Free energy of the spin-½ Ising antiferromagnet in a tilted field on the bilayer triangular lattice with two types of bond at T = 2

The infinite bilayer triangular lattice has sites A and B in each cell (x,y). With a bare letter meaning cell 0, the bonds of type 1 are the translates of A–A(1,0), A–A(0,1), A–B, B–B(1,0) and B–B(0,1); those of type 2 are the translates of A–A(1,−1) and B–B(1,−1). Each site has Pauli matrices X, Y, Z, and H is the sum of ZᵢZⱼ over bonds of type 1, (1/4) ZᵢZⱼ over bonds of type 2 and −Xᵢ − 2 Zᵢ over sites. Bound f = −T ln tr e^(−H/T) per site.

Bounds are rounded outwards (lower ones down, upper ones up). Gaps and their scale Δ come from the printed numbers, and Δ is rounded up.

Cover the lattice with copies of a tile of N sites. The product of their Gibbs states gives Nf ≤ −T ln tr e^(−H_tile/T) + ⟨cut bonds⟩ (Gibbs–Bogoliubov). For a lower bound, put bonds related by H's symmetries in one class, and divide each coupling in the tile by the share of its class that the tiles keep. H is then the mean of that tiling's symmetric images, and as f is concave in H, Nf is at least the scaled tile's free energy.

The tile 1 = A, 2 = B has these levels.
on ↑↑, ↑↓, ↓↑, ↓↓, [−3, −1, −1, 0; −1, −1, 0, −1; −1, 0, −1, −1; 0, −1, −1, 5] gives −3.783, −1, −0.546, 5.328
With them unrounded, the trace is e^(1.8914) + e^(1/2) + e^(0.273) + e^(−2.66) ≈ 9.661, and the cut bonds add 1.298, so f ≤ −1.6190. It lacks a class of bond, and so gives no lower bound.

The tile 1 = A(0,−1), 2 = B(0,−1), 3 = A, 4 = B, repeated by (1,0) and (0,2), has these levels.
−6.858, −5.523, −2√5 (×2), −4.177, −2.727, −2.292, 0 (×3), 0.133, 4.250, 2√5 (×2), 4.697, 12.497
With them unrounded, the trace is e^(3.43) + e^(2.76) + 2e^(2.24) + e^(2.09) + e^(1.36) + … ≈ 84.881, and the cut bonds add 1.0374, so f ≤ −1.9612.

These are the bounds from the tiles found to keep the most squared coupling, with times that leave out that search.
N | bonds kept | f ≥ | f ≤ | time
2 | 1 of 7 | – | −1.6190 | 0.01 s
4 | 4 of 14 | – | −1.9612 | <0.01 s
6 | 9 of 21 | −2.8371 | −2.0296 | 0.02 s
8 | 14 of 28 | −2.6802 | −2.1515 | 0.1 s
10 | 19 of 35 | −2.7150 | −2.1353 | 2 s

Now order the sites by y, then x, then letter. Give each a shield, a few earlier sites, and let h be its bonds to earlier sites plus its field. By strong subadditivity, f is at least the mean over sites of ⟨h⟩ − T[S(site and shield) − S(shield)]. Each term alone is at least −T ln λmax(R), where R is e^(−h/T) traced over the site.
A has the earlier neighbours A(−1,0), A(1,−1), A(0,−1), and R has eigenvalues 2.272 (×2), 3.105 (×2), 3.717 (×2), 7.106, 8.986. Its shield then grows by B(−1,0).
B has the earlier neighbours A, B(−1,0), B(1,−1), B(0,−1), and R has eigenvalues 2.404 (×4), 2.676 (×4), 4.551 (×3), 5.658 (×3), 11.41, 14.54.
So −ln(8.986 × 14.54) gives f ≥ −4.88. The Markov entropy decomposition instead minimizes that mean over density matrices that agree wherever their images under H's symmetries overlap, with shields grown to k sites. Its gap to the best tiling's f ≤ −2.1515 is given relative to Δ = 1.13, the most that the best lower bound lets f lie below −T ln 2.
k | unknown averages | f ≥ | gap/Δ | time
3 | 414 | −2.5520 | 35% | 2 s
4 | 705 | −2.5160 | 32% | 4 s

These are some uncertified averages in the density matrices that attain those bounds, with a dash where none of them holds the sites.
average | k = 3 | k = 4
⟨ZZ⟩ on A, A(1,0) | −0.638 | −0.666
⟨ZZ⟩ on A, B | −0.681 | −0.696
⟨ZZ⟩ on A, A(1,−1) | 0.642 | 0.668
⟨X⟩ on A | 0.281 | 0.277
⟨Z⟩ on A | 0.112 | 0.109
⟨ZZ⟩ on A, B(−1,0) | 0.799 | 0.722
⟨ZZ⟩ on A(−1,0), A(1,−1) | −0.752 | −0.695
⟨ZZ⟩ on A(1,−1), B(−1,0) | – | 0.802
⟨ZZ⟩ on A(0,−1), B(−1,0) | −0.721 | −0.747

With translations as the only lattice symmetry, k = 3 gives −2.5734. For comparison, the high-temperature series −T ln 2 − (121/32)T⁻¹ + (23/2)T⁻² − (151327/3072)T⁻³ is no bound. It is set beside the bounds on f here.
T | k = 3 ≥ | tiles ≤ | series
8 | −5.962 | −5.837 | −5.934
4 | −3.469 | −3.253 | −3.769
2 | −2.552 | −2.151 | −6.559
1 | −2.393 | −1.812 | −42.234
1/2 | −2.388 | −1.740 | −355.990